A ladder of bounds on the lowest ¹A′, ³A′ and ³A″ levels of BeHeH⁵⁺ (isosceles triangle with apex angle 120°, R = 1 bohr)

Two electrons move in the continuum around fixed nuclei: He and H are each a distance R from Be, at an angle of 120°, where R = 1. In atomic units Ĥ = h₁ + h₂ + 1/r₁₂, with h = −∇²/2 − 2/r_He − 4/r_Be − 1/r_H. Energies omit the nuclear repulsion, 4/1 + 8/1 + 2/1.732 ≈ 13.155. The point group is Cs, with He at (0.80, 0, 0), Be at (−0.19, −0.16, 0) and H at (−0.82, 0.62, 0). In each of the sectors ¹A′ (totally symmetric), ³A′ and ³A″ (transforming like z), the levels are E₀ ≤ E₁ ≤ …, with each multiplet counted once. Enclose E₀.

Bounds are rounded outwards (lower ones and ρ down, upper ones up). Percentage gaps come from the printed numbers.

The simplest bound unites the centres. With the hydrogen-like g_A = −∇²/2 − 7/r_A, h = (2/7)g_He + (4/7)g_Be + (1/7)g_H, so dropping the repulsion and filling each g's shells gives at least −49 for singlets (1s²) and −30.625 for triplets (1s 2s). The states of h below −1.9 are counted by the eigenvalues above 1 of its Birman–Schwinger kernel. Expanding that in 1518 Sturmians, with a bound on the rest, shows that eigenvalue number 15 is at most 0.941, so there are only 14: 10×a′ + 4×a″. Gaussian orbitals |i⟩ approximate those, and 8×a′ + 3×a″ more allow for correlation. Bounds on their residuals prove h ≥ Σ eᵢ|i⟩⟨i| − 1.9(1 − P), where P projects on all 25. These are the main ones used below, with their radius about the centre of charge, their mean inverse distance from each kind of centre (which shows where they sit) and their e:

orbital | √⟨r²⟩ | ⟨1/r_He⟩ | ⟨1/r_Be⟩ | ⟨1/r_H⟩ | e
1a′ | 0.487 | 1.05 | 3.96 | 1.00 | −11.038
2a′ | 0.949 | 2.29 | 1.25 | 0.66 | −6.030
3a′ | 1.10 | 0.76 | 1.24 | 1.51 | −4.780
1a″ | 1.10 | 0.88 | 1.19 | 0.78 | −4.349
4a′ | 1.3 | 0.72 | 1.18 | 0.80 | −3.988
5a′ | 1.5 | 0.97 | 0.85 | 0.74 | −2.975
2a″ | 1.7 | 0.75 | 0.71 | 0.64 | −2.641
3a″ | 1.8 | 0.59 | 0.67 | 0.61 | −2.433
4a″ | 2.4 | 0.50 | 0.61 | 0.48 | −2.185

¹A′ has 18·19/2 (a′⊗a′) + 7·8/2 (a″⊗a″) = 199 configurations. ³A′ has 18·17/2 (a′⊗a′) + 7·6/2 (a″⊗a″) = 174 configurations. ³A″ has 18·7 (a′⊗a″) = 126 configurations. Without repulsion a configuration has its bare energy, the sum of its e. A state with an electron outside P is only known to lie above −11.038 − 1.9 = −12.938, a ceiling on every bound from these orbitals. Bazley's projection restores part of the repulsion: by Cauchy–Schwarz, 1/r₁₂ is at least the operator that is (Q r₁₂ Q)⁻¹ on a set Q of configurations and 0 elsewhere, so that replacement lowers every level.

Alone in Q, a configuration is lifted by 1/⟨r₁₂⟩, which is less than its true ⟨1/r₁₂⟩, while the others stay at their bare energies. The lowest few are:

sector | configuration | bare | ⟨r₁₂⟩ | bare + 1/⟨r₁₂⟩ | ⟨1/r₁₂⟩
¹A′ | (1a′)² | −11.038 − 11.038 = −22.076 | 0.5530 | −20.27 | 2.48
¹A′ | 1a′ 2a′ | −11.038 − 6.030 = −17.068 | 1.026 | −16.09 | 1.28
¹A′ | 1a′ 3a′ | −11.038 − 4.780 = −15.818 | 1.060 | −14.87 | 1.25
¹A′ | 1a′ 4a′ | −11.038 − 3.988 = −15.026 | 1.207 | −14.20 | 1.15
³A′ | 1a′ 2a′ | −11.038 − 6.030 = −17.068 | 1.123 | −16.18 | 1.02
³A′ | 1a′ 3a′ | −11.038 − 4.780 = −15.818 | 1.145 | −14.94 | 1.02
³A′ | 1a′ 4a′ | −11.038 − 3.988 = −15.026 | 1.257 | −14.23 | 0.941
³A′ | 1a′ 5a′ | −11.038 − 2.975 = −14.013 | 1.477 | −13.34 | 0.802
³A″ | 1a′ 1a″ | −11.038 − 4.349 = −15.387 | 1.137 | −14.51 | 1.04
³A″ | 1a′ 2a″ | −11.038 − 2.641 = −13.679 | 1.671 | −13.08 | 0.700
³A″ | 1a′ 3a″ | −11.038 − 2.433 = −13.471 | 1.792 | −12.91 | 0.656
³A″ | 1a′ 4a″ | −11.038 − 2.185 = −13.223 | 2.236 | −12.78 | 0.566

With Q made of all configurations of the lowest orbitals (9.2 s in all), each sector's first two levels are bounded as follows:

orbitals | size of Q in ¹A′ | E₀ ≥ | E₁ ≥ | size of Q in ³A′ | E₀ ≥ | E₁ ≥ | size of Q in ³A″ | E₀ ≥ | E₁ ≥
1 | 1 | −20.268 | −17.068 | 0 | −17.068 | −15.818 | 0 | −15.387 | −13.679
2 | 3 | −20.233 | −16.053 | 1 | −16.178 | −15.818 | 0 | −15.387 | −13.679
3 | 6 | −20.211 | −16.053 | 3 | −16.175 | −15.026 | 0 | −15.387 | −13.679
4 | 7 | −20.207 | −16.052 | 3 | −16.175 | −15.026 | 3 | −14.505 | −13.679
6 | 16 | −20.171 | −16.043 | 10 | −16.164 | −14.934 | 5 | −14.499 | −13.679
9 | 31 | −20.163 | −16.007 | 22 | −16.143 | −14.932 | 14 | −14.494 | −13.471
14 | 65 | −20.147 | −16.006 | 51 | −16.140 | −14.905 | 40 | −14.465 | −13.075
19 | 120 | −20.114 | −15.967 | 101 | −16.124 | −14.889 | 70 | −14.460 | −13.039
25 | 199 | −19.954 | −15.901 | 174 | −16.088 | −14.848 | 126 | −14.408 | −13.034

For a normalized ψ of K symmetrized correlated Gaussians, λ = ⟨Ĥ⟩ is an upper bound and r = (Ĥ − λ)ψ is the residual. If λ < ρ ≤ E₁, then (Ĥ − E₀)(Ĥ − ρ) ≥ 0, which gives Temple's E₀ ≥ λ − ‖r‖²/(ρ − λ). Even with half its kinetic energy, h is certified to stay above −21. So with T the electrons' kinetic energy and any s > 0, Ĥ + c ≥ (T + s)/2 for c = 42 + s/2. Dividing the product by Ĥ + c discounts the residual's short wavelengths, and gives the weighted bound E₀ ≥ λ − μ(ρ + c)/(ρ − λ) for a certified μ ≥ 2⟨r|(T + s)⁻¹|r⟩. Both norms are rounded up far enough to cover the rounding of λ.

¹A′ has ρ = −15.901, s = 10 and c = 47:

K | λ | ‖r‖² | μ | Temple's bound | weighted bound | seconds
4 | −19.604 | 80.5 | 0.290 | −41.4 | −22.040 | 0.09
8 | −19.721 | 42.4 | 0.0653 | −30.9 | −20.253 | 0.2
16 | −19.748 | 28.3 | 0.0189 | −27.11 | −19.901 | 0.4
32 | −19.7557 | 11.6 | 0.00234 | −22.77 | −19.7746 | 0.9
64 | −19.75661 | 4.59 | 0.000289 | −20.95 | −19.75895 | 2.7
128 | −19.756715 | 1.54 | 2.69×10⁻⁵ | −20.157 | −19.756932 | 8.0
256 | −19.7567246 | 0.966 | 3.30×10⁻⁶ | −20.008 | −19.7567513 | 30

In the last row ρ − λ = 3.8557246, so the weighted bound subtracts 3.30×10⁻⁶·31.099/3.8557246 ≤ 0.0000267.

³A′ has ρ = −14.848, s = 10 and c = 47:

K | λ | ‖r‖² | μ | Temple's bound | weighted bound | seconds
4 | −15.861 | 60.8 | 0.279 | −75.9 | −24.717 | 0.09
8 | −15.993 | 44.3 | 0.126 | −54.7 | −19.532 | 0.2
16 | −16.055 | 23.1 | 0.0301 | −35.2 | −16.857 | 0.4
32 | −16.068 | 13.5 | 0.00569 | −27.2 | −16.218 | 0.9
64 | −16.0710 | 4.55 | 0.000751 | −19.80 | −16.0908 | 2.5
128 | −16.07129 | 2.13 | 0.000101 | −17.82 | −16.07395 | 7.8
256 | −16.071331 | 1.11 | 1.51×10⁻⁵ | −16.979 | −16.071728 | 29

In the last row ρ − λ = 1.223331, so the weighted bound subtracts 1.51×10⁻⁵·32.152/1.223331 ≤ 0.000397.

³A″ has ρ = −13.034, s = 10 and c = 47:

K | λ | ‖r‖² | μ | Temple's bound | weighted bound | seconds
4 | −14.281 | 50.6 | 0.176 | −54.9 | −19.075 | 0.1
8 | −14.354 | 22.8 | 0.0446 | −31.7 | −15.502 | 0.3
16 | −14.382 | 16.0 | 0.0145 | −26.3 | −14.748 | 0.7
32 | −14.3887 | 9.40 | 0.00280 | −21.33 | −14.4590 | 1.7
64 | −14.3898 | 3.83 | 0.000627 | −17.22 | −14.4056 | 4.2
128 | −14.39003 | 1.99 | 0.000116 | −15.86 | −14.39294 | 13
256 | −14.390069 | 1.40 | 2.61×10⁻⁵ | −15.43 | −14.390723 | 50

In the last row ρ − λ = 1.356069, so the weighted bound subtracts 2.61×10⁻⁵·33.966/1.356069 ≤ 0.000654.

Here are the lower bounds together. In brackets is each one's gap to the best upper bound, relative to the ionization energy (the ion's ground energy, from a separate trial function, less this level's upper bound: −11.036 + 19.756 = 8.720 for ¹A′, −11.036 + 16.071 = 5.035 for ³A′, −11.036 + 14.390 = 3.354 for ³A″).

method | ¹A′ | ³A′ | ³A″
united centres | −49 (335%) | −30.625 (289%) | −30.625 (484%)
bare | −22.076 (27%) | −17.068 (20%) | −15.387 (30%)
Bazley, one configuration | −20.268 (5.9%) | −16.178 (2.1%) | −14.508 (3.5%)
Bazley, 25 orbitals | −19.954 (2.3%) | −16.088 (0.33%) | −14.408 (0.53%)
Temple | −20.008 (2.9%) | −16.979 (18%) | −15.43 (31%)
weighted | −19.7567513 (0.00031%) | −16.071728 (0.0079%) | −14.390723 (0.019%)
E₀ ∈ | [−19.7567513, −19.7567246] | [−16.071728, −16.071331] | [−14.390723, −14.390069]

³A′ − ¹A′ is in [3.6849966, 3.6854203], and the first row whose bound on ³A′ proves that order is "bare". ³A″ − ¹A′ is in [5.3660016, 5.3666823], and the first row whose bound on ³A″ proves that order is "bare". Adding at least 13.154 for the centres puts ¹A′ above −6.603, at least 6.994 above separated ground-state Be²⁺ + He²⁺ + H⁺ (at most −(4 − 5/16)² ≤ −13.597, by a screened 1s² trial function). Adding at least 13.154 for the centres puts ³A′ above −2.918, at least 7.082 above separated ground-state Be³⁺ + He⁺ + H⁺ (−8 − 2 = −10). The lowest triplet is ³A′, as the same methods give ³A″ ≥ −14.390723. The last trial functions have these means, which are not bounds (Σ runs over the electrons, and equivalent centres are averaged):

state | kinetic energy | r₁₂ | 1/r₁₂ | Σ1/r_He | Σ1/r_Be | Σ1/r_H
¹A′ | 13.490 | 0.629 | 2.157 | 2.147 | 7.280 | 1.988
³A′ | 11.703 | 1.18 | 0.967 | 3.313 | 5.118 | 1.645
³A″ | 10.094 | 1.25 | 0.945 | 1.891 | 4.977 | 1.738